Entropy of a four-state model with exclusions up to second neighbours on the square lattice

Each site of the infinite square lattice is in one of the states a, b, c, d. Nearest neighbours may not form the pairs ad, bd or cc, and diagonal neighbours may not form the pairs aa, ad, bb, bd or cc, in either order. All allowed configurations have weight 1. Bound κ = lim Z^(1/N), where Z sums these weights on a rectangle of N sites with free boundaries. The entropy per site is ln κ.

Bounds are rounded outwards (lower ones down, upper ones up), and the gaps between them come from the printed numbers.

Let λₙ and μₙ be the growth factors of Z per row on an open strip and on a cylinder, with rows of n sites. Building Z column by column instead uses a matrix S that is symmetric, because the weights are mirror symmetric. Rayleigh's principle for S, with half of a strip as trial vector, gives κ^(n−m) ≥ λₙ/λₘ for odd m < n, and tr Sⁿ gives κⁿ ≤ μₙ for even n (Calkin–Wilf).

Each growth factor is the top eigenvalue of a transfer matrix T. Rows equivalent under spatial symmetry or exchanging a with b form one class, as do those joined by a slash, which continue alike. Entry (i, j) sums the weights of all rows of class j that can follow one of class i. Rows that are forbidden, or that nothing can follow, are left out.

Strip of 1, on a, c, d: T = [2 1 0; 2 0 1; 0 1 1] has the characteristic factor x³ − 3x² − x + 4, so λ₁ ≈ 2.8608.
Strip of 2, on aa, ab, ac, cd, dd: T = [1 0 2 0 0; 0 1 2 0 0; 1 1 0 0 0; 0 0 0 0 1; 0 0 0 2 1] has the characteristic factor x² − x − 4, so λ₂ = (1 + √17)/2 ≈ 2.5616. Closing it changes nothing, so μ₂ = λ₂.
Strip of 3, on aaa, aab, aac, aba, abc, aca, cac, cdc/dcd, cdd, ddd: T = [1 0 2 0 0 1 1 0 0 0; 0 0 0 0 0 1 0 0 0 0; 1 0 1 0 0 0 0 0 0 0; 0 0 0 1 2 1 1 0 0 0; 0 0 0 1 1 0 0 0 0 0; 1 2 0 1 0 0 0 0 0 0; 1 0 0 1 0 0 0 0 0 0; 0 0 0 0 0 0 0 0 0 1; 0 0 0 0 0 0 0 0 1 1; 0 0 0 0 0 0 0 2 2 1] has the characteristic factor x⁵ − 2x⁴ − 7x³ + 8x² + 6x − 4, so λ₃ ≈ 3.2570.
Cylinder of 3, on aaa, aac, cdd, ddd: T = [1 3 0 0; 1 0 0 0; 0 0 0 1; 0 0 3 1] has the characteristic factor x² − x − 3, so μ₃ = (1 + √13)/2 ≈ 2.3028.
Strip of 4, on aaaa, aaab, aaac, aaba, aabc, aaca, abab, abac, abbc, abcb, acac, caac, cabc, cdcd/cddc, cddd, dcdd, dddd: T = [1 0 2 0 0 2 0 0 0 0 2 1 0 0 0 0 0; 0 0 0 0 0 1 0 0 0 0 1 0 0 0 0 0 0; 1 0 1 0 0 1 0 0 0 0 0 0 0 0 0 0 0; 0 0 0 0 0 0 0 0 0 1 1 0 0 0 0 0 0; 0 0 0 0 0 0 0 0 0 1 0 0 0 0 0 0 0; 1 1 1 0 0 0 0 0 1 0 0 0 0 0 0 0 0; 0 0 0 0 0 0 1 2 0 2 2 0 1 0 0 0 0; 0 0 0 0 0 0 1 1 0 1 0 0 0 0 0 0 0; 0 0 0 0 0 1 0 0 0 0 0 0 0 0 0 0 0; 0 0 0 1 1 0 1 1 0 0 0 0 0 0 0 0 0; 1 1 0 1 0 0 1 0 0 0 0 0 0 0 0 0 0; 1 0 0 0 0 0 0 0 0 0 0 0 0 0 0 0 0; 0 0 0 0 0 0 1 0 0 0 0 0 0 0 0 0 0; 0 0 0 0 0 0 0 0 0 0 0 0 0 0 0 0 1; 0 0 0 0 0 0 0 0 0 0 0 0 0 0 1 1 1; 0 0 0 0 0 0 0 0 0 0 0 0 0 0 1 0 1; 0 0 0 0 0 0 0 0 0 0 0 0 0 3 2 2 1] has the characteristic factor x⁷ − 2x⁶ − 13x⁵ + 12x⁴ + 21x³ − 14x² − 6x + 2, so λ₄ ≈ 4.1847.
Cylinder of 4, on aaaa, aaab, aaac, abab, abac, acac, cdcd, cddd, dddd: T = [1 0 4 0 0 2 0 0 0; 0 0 0 0 0 1 0 0 0; 1 0 1 0 0 0 0 0 0; 0 0 0 1 4 2 0 0 0; 0 0 0 1 1 0 0 0 0; 1 2 0 1 0 0 0 0 0; 0 0 0 0 0 0 0 0 1; 0 0 0 0 0 0 0 1 1; 0 0 0 0 0 0 2 4 1] has the characteristic factor x⁴ − 2x³ − 9x² + 8x + 6, so μ₄ ≈ 3.7238.

Each eigenvalue lies between a Rayleigh quotient and the largest ratio (Tv)ᵢ/vᵢ of a positive vector (Collatz–Wielandt), and what follows uses those enclosures unrounded, or the exact values. The table takes the best m, and gives the least gap so far in ln κ over the entropy, Δ ≈ 0.30 per site. The time at n = 5 includes finding μ₅.
n | m | κ ≥ | κ ≤ | gap/Δ | time
2 | 1 | 0.8953 | 1.6005 | 194% | <0.01 s
3 | 1 | 1.0669 | – | 135% | <0.01 s
4 | 3 | 1.2848 | 1.3892 | 26% | <0.01 s
5 | 3 | 1.2996 | – | 22% | 0.01 s
6 | 5 | 1.3229 | 1.3550 | 8.0% | 0.04 s
7 | 5 | 1.3281 | – | 6.7% | 0.04 s
8 | 7 | 1.3371 | 1.3481 | 2.7% | 2 s
9 | 7 | 1.3391 | – | 2.2% | 2 s

Parity matters here: μ₃^(1/3) = 1.321 is below κ. The trial vector may also weight the states a, b, c, d along each side of the strip: (0, 2, 1, 0) lifts √(λ₃/λ₁) from 1.0669 to 1.3429, and (1, 1, 1, 2) lifts √(λ₅/λ₃) from 1.2996 to 1.3425.

Altogether 1.3429 ≤ κ ≤ 1.3481, so 0.2948 ≤ ln κ ≤ 0.2987. With activities exp(∓0.2) for state c, μ₈ gives κ ≤ 1.3109 and κ ≤ 1.3887. By convexity, with κ ≥ 1.3429, its share ρ of the sites obeys 0.120 ≤ ρ ≤ 0.168.